Bounds on the spin states of two spin-1/2 ions bridged by a radical ligand

The cluster has five orbitals and three electrons, with model parameters in eV:
- ions A and B: orbitals d₁ and d₂ at ε = −0.5, with d₁ raised by 0.5; U = 3, J = 0.5
- ligand L: orbital π at ε = −0.5; U = 3
Each atom has Σ εᵢnᵢ + U Σ nᵢ↑nᵢ↓, plus Kanamori's (U − 5J/2)nᵢnⱼ − 2J Sᵢ·Sⱼ + J(c†ᵢ↑c†ᵢ↓cⱼ↓cⱼ↑ + h.c.) for each pair of its orbitals. The hopping −t Σσ (c†ᵢσ cⱼσ + h.c.) has t = 0.5 for A(d₁)–L(π) and B(d₁)–L(π); t = 0.3 for A(d₁)–B(d₁).

E(S) is this finite model's lowest energy with total spin S, measured from −1.5 eV, the rounded minimum without hopping. Which spin is lowest, and how much of the Hilbert space does a proof need?

Bounds are rounded outwards (lower ones down, upper ones up, after a tiny safety margin that can shift even round values). Unless stated otherwise, differences and percentages come from the printed numbers, and those marked ≤ are rounded up.

Write n(s) for an atom with n electrons and spin s. The atomic multiplets used below are
- A and B: 1(1/2) at −0.5; 2(1) at 1; 2(0) at 2
- L: 0(0) at 0; 1(1/2) at −0.5

Sort the states of spin S into classes by the multiplet on each atom, merging classes that differ by a symmetry of the bond pattern. If a state's parts have lengths xₖ, then ⟨H⟩ ≥ Σ fₖxₖ² − 2Σ τₖₗxₖxₗ, where fₖ is class k's atomic energy and τₖₗ, for l < k, is the norm of the hopping between two classes. So this comparison matrix's lowest eigenvalue bounds E(S) from below. H also conserves the parity of the electron count in each of {A(d₁), L(π), B(d₁)}, A(d₂) and B(d₂), so each parity sector can have its own matrix, and E(S) is at least the least of their bounds. Numerically a lowest state lies in (odd, odd, odd) for S = 1/2 and 3/2. There the matrix has three classes for S = 1/2 and two classes for S = 3/2. Hopping within a class lowers f by the amount shown.

class | A L B | f | τ to earlier rows, S = 1/2 | τ to earlier rows, S = 3/2 | x² at the bound, S = 3/2 | true weight
1 | 1(1/2) 1(1/2) 1(1/2) | 0 | – | – | 0.884 | 0.884
2 | 2(1) 0(0) 1(1/2) | 2 | 0.612 to 1, 0.150 within | 0.707 to 1, 0.300 within | 0.116 | 0.116
3 | 2(0) 0(0) 1(1/2) | 3 | 0.612 to 1, 0.260 to 2, 0.150 within | no such state | – | –

With their entries unrounded, the matrices' lowest eigenvalues are at least −0.3223 and −0.2557. Next, keep all states below a cut in f. Alone they give an upper bound. Keeping their coupling to the rest, whose own block is replaced by floors from its comparison matrix, gives a lower bound. For S = 3/2 the cuts keep 3, 10 and 10 of 10 states. The last row is a verified diagonalization, and the others took 0.1 s in all.

method | E(1/2) | E(3/2)
classes by charge alone | ≥ −0.832 | ≥ −0.346
classes by multiplet | ≥ −0.323 | ≥ −0.256
classes by multiplet and parity | ≥ −0.323 | ≥ −0.256
cut at 1 eV | [−0.243, 0.001] | [−0.256, 0.001]
cut at 3 eV | [−0.240, −0.184] | [−0.256, −0.255]
cut at 6 eV | [−0.235, −0.234] | [−0.256, −0.255]
all states | [−0.2350, −0.2349] | [−0.2557, −0.2556]

For S = 3/2 the multiplet bound in the sector shown is tight to 10⁻⁶ eV before rounding. The ground state is a quartet, and the doublet is 20.6 to 20.8 meV higher. Given its upper bound, the rows down to the cut at 1 eV already exclude the other spin shown. Comparing the bounds by multiplet and parity with each other would wrongly favour S = 1/2.

With every hopping scaled, the bound by multiplet and parity and a numerical eigenvector give these brackets.

factor | E(1/2) | E(3/2) | width/|E(3/2)|
0.25 | [−0.0203, −0.0147] | [−0.01610, −0.01609] | ≤0.07%
0.5 | [−0.083, −0.059] | [−0.06527, −0.06526] | ≤0.02%
1.5 | [−0.935, −0.717] | [−0.53864, −0.53863] | ≤0.01%
2 | [−1.750, −1.446] | [−0.87798, −0.87797] | ≤0.01%